Weighted clusters for the spin-1/2 Heisenberg model on a modulated kagome lattice, J = (0.4, 0.3, 1)

Spins 1/2 sit on an infinite kagome lattice with a periodic pattern of couplings. Its 2D cell has twelve sites (A1 to A6, B1 to B6), and B5(1,−1) is B5 shifted by (1,−1) cells. Each cell's 24 bonds form three symmetry classes:
class 1, J₁ = 0.4: A1–A2, A1–A6, A2–A3, A3–A4, A4–A5, A5–A6 (making hexagons)
class 2, J₂ = 0.3: B1–B5(1,−1), B1–B6(0,−1), B2–B3(−1,0), B2–B4(0,−1), B3–B4(1,−1), B5–B6(−1,0) (making triangles)
class 3, J₃ = 1: A1–B2, A1–B5, A2–B1, A2–B2, A3–B1, A3–B3, A4–B3, A4–B6, A5–B4, A5–B6, A6–B4, A6–B5 (making dodecagons)
H = Σ J Sᵢ·Sⱼ counts each bond once, with ħ = 1. Bound the ground-state energy per site, e.

Bounds are rounded outwards (lower ones down, upper ones up), and a tiny safety margin can shift even round values. Unless stated otherwise, gaps and percentages come from the printed numbers.

Let c₁, c₂, c₃ be the means of ⟨S·S⟩ over each class. Then e = 0.2 c₁ + 0.15 c₂ + c₃. Adding angular momenta shows 2c₃ ≥ −1 on a two-arm star (A1, B2, B5), c₂ + 2c₃ ≥ −5/4 on a three-arm star (B1, A2, A3, B6(0,−1)) and c₁ + 2c₃ ≥ −3/4 on a triangle (A1, A2, B2). Multiplying by 0.15, 0.15 and 0.2 and summing gives e ≥ −0.4875.

Any state bounds e from above. These repeat a unit along the given cell vectors, perhaps with commuting or disjoint gates on top, so that interval arithmetic can evaluate them on the infinite lattice.
optimized unit | repeated by | e ≤
24 unentangled spins | (1,0) (1,−2) | −0.2141
24 spins with 48 commuting gates exp(−iθSᶻSᶻ), one a bond, in local axes | (1,0) (1,−2) | −0.3770
one 12-site cluster | (1,0) (0,1) | −0.4130
one 12-site cluster joined by two 4-site gates | (1,0) (0,1) | −0.4141

For Anderson's cluster bound, spread one cell's total couplings, 2.4 for c₁, 1.8 for c₂ and 12 for c₃, over the matching terms in a cluster, to make an operator W. Averaged over its symmetry copies, ⟨W⟩ = 12e in the ground state, so e ≥ λ/12 for its lowest eigenvalue λ. The weights can be tuned, and other terms added with weights that cancel over equivalent places, since neither changes that average. These are six of 49 clusters tried with tuned weights, each the best trade-off of bound and simplicity in its size range, except V, picked as a weaker contrast:
I, a class-3 bond with four of its five neighbours: A1, B2, A2, B3(−1,0), B4(0,−1), A6
II, a class-3 bond with its five neighbours and one further site: A1, B2, A2, B5, A6, B3(−1,0), B4(0,−1), B1
III, a triangle with its six neighbours and two further sites: A1, A2, B2, B1, B5, A3, A6, B3(−1,0), B4(0,−1), B3, B4
IV, A1 with its four neighbours and eight further sites: A1, A2, A6, B2, B5, A3, A5, B1, B4, B3(−1,0), B6(−1,0), B4(0,−1), B1(−1,1)
V, a class-1 bond with its five neighbours and six further sites: A1, A2, B2, A3, A6, B1, B5, A4, A5, B3, B4, B6(−1,0), B6(0,−1)
VI, a class-1 hexagon with its six neighbours and four further sites: A1, A2, A3, A4, A5, A6, B1, B2, B4, B6, B3, B5, B2(1,0), B1(−1,1), B6(−1,0), B4(1,−1)

The table has certified lower bounds on e, with the number of free weights in brackets. The gap is from a row's best bound to the best trial state's energy, relative to that energy's magnitude, 0.4141.
cluster | sites | bonds by class | equal weights | tuned weights | added pair terms | added four-site terms | gap | seconds
I | 6 | 2+3+2 | −0.5667 | −0.4464 (4) | −0.4464 (6) | −0.4464 (12) | 7.8% | 0.1
II | 8 | 2+3+5 | −0.5037 | −0.4376 (7) | −0.4352 (14) | −0.4351 (68) | 5.1% | 0.4
III | 11 | 3+3+8 | −0.4782 | −0.4300 (5) | −0.4285 (12) | −0.4277 (81) | 3.3% | 7
IV | 13 | 4+6+8 | −0.4652 | −0.4266 (6) | −0.4245 (21) | not run | 2.5% | 3
V | 13 | 6+2+10 | −0.4701 | −0.4417 (7) | −0.4397 (21) | not run | 6.2% | 4
VI | 16 | 6+6+12 | −0.4506 | −0.4261 (4) | −0.4251 (13) | not run | 2.7% | 30
On IV, tuned weights close 76% of the gap from −0.4652 and added pair terms 4.1%. The 11 sites of III beat the 13 of V by 0.012.

Number the sites of IV from 1 to 13. Each row's terms share its weight evenly.
for | terms | equal weight | mean in a ground state of that W | tuned weight
c₁ | 1–2, 1–3 | 1.2 | 0.190 | 1.71
c₁ | 2–6, 3–7 | 1.2 | 0.192 | 0.69
c₂ | 4–10, 5–11 | 0.6 | 0.000 | 0.81
c₂ | 4–12, 5–13 | 0.6 | 0.000 | 0.81
c₂ | 10–12, 11–13 | 0.6 | −0.750 | 0.18
c₃ | 1–4, 1–5 | 3 | −0.410 | 5.04
c₃ | 2–4, 3–5 | 3 | −0.512 | 4.14
c₃ | 2–8, 3–9 | 3 | −0.300 | 1.9
c₃ | 6–8, 7–9 | 3 | −0.640 | 0.92
Equal weights let c₃ be −0.640 on 6–8 but −0.300 on the equivalent 2–8. Tuning gives these two terms the weights 0.46 and 0.95, and both means become −0.445 in a mixture of the tuned W's lowest states. For total Sᶻ = 1/2, 3/2, 5/2, 7/2, 9/2, W's lowest levels are −5.1213, −5.1177, −5.1177, −4.5720, −3.5587, and no other sector goes below the least of them. With these rounded weights, interval Cholesky factorization proves W ≥ −5.1214, so e ≥ −0.4268. The table's −0.4266 comes from a separate certificate, with the weights tuned to seven decimals.

That optimum still tells apart operators that the lattice makes equivalent. Added terms equalize the sets (a), (b) and (c) in turn, each the best of up to four tried, using five of the 15 further free weights.
set | added terms | mean just before its turn | weight
(a) | S·S on 4–13, 5–12 | −0.085 | 0.13
(a) | S·S on 8–10, 9–11 | −0.109 | −0.16
(a) | S·S on 10–13, 11–12 | 0.157 | 0.03
(b) | S·S on 1–6, 1–7 | 0.112 | −0.116
(b) | S·S on 2–3 | 0.112 | 0.002
(b) | S·S on 6–7 | 0.174 | 0.114
(c) | S·S on 4–11, 5–10 | −0.076 | 0.153
(c) | S·S on 8–12, 9–13 | −0.123 | −0.153
The nine earlier weights are now 2.037, 0.363, 0.815, 0.824, 0.161, 5.331, 4.399, 1.643, 0.627. With this rounding, W ≥ −5.1023, so e ≥ −0.4252, a gain of 0.0016. With unrounded weights, the three steps bring 41%, 37% and 22% of the gain. The table's −0.4245 comes from a separate certificate, with all 21 free weights tuned to seven decimals.

The best lower bound is the table's entry for IV with added pair terms, whose certificate isn't printed. So −0.4245 ≤ e ≤ −0.4141, which is 0.2000 to 0.2104 below the unentangled state's −0.2141. Diagonalizing 12 sites with periods (1,0) (0,1) gives an uncertified −0.4016, which the upper bound rules out for the infinite lattice.
uncertified mean | optimum of cluster IV | best trial state | difference × coefficient in e
c₁ | 0.1731 | 0.1684 | −0.0009
c₂ | −0.1016 | −0.0152 | 0.0130
c₃ | −0.4438 | −0.4456 | −0.0018
The last column adds up to 0.0103, which differs from cluster IV's gap of 0.0104 owing to rounding.

Retuning cluster IV, without added terms, at other values of J₂ gives these bounds, beside its uncertified means:
J₂ | e ≥ | c₁ | c₂ | c₃
−0.3 | −0.4284 | 0.18 | 0.12 | −0.45
−0.1 | −0.4183 | 0.17 | 0.08 | −0.45
0.1 | −0.4175 | 0.17 | −0.07 | −0.45
0.5 | −0.4392 | 0.18 | −0.14 | −0.44
0.7 | −0.4538 | 0.18 | −0.15 | −0.44
1.1 | −0.4869 | 0.18 | −0.18 | −0.43
Used as a trial state at another J₂, the original ground state has energy e + (0.5 c₂)(J₂ − 0.3), which can't be below that row's bound. Since e ≤ −0.4141, J₂ = 1.1 gives c₂ ≥ (−0.4869 + 0.4141)/0.4 ≥ −0.182 and J₂ = −0.1 gives c₂ ≤ (−0.4183 + 0.4141)/(−0.2) ≤ 0.021.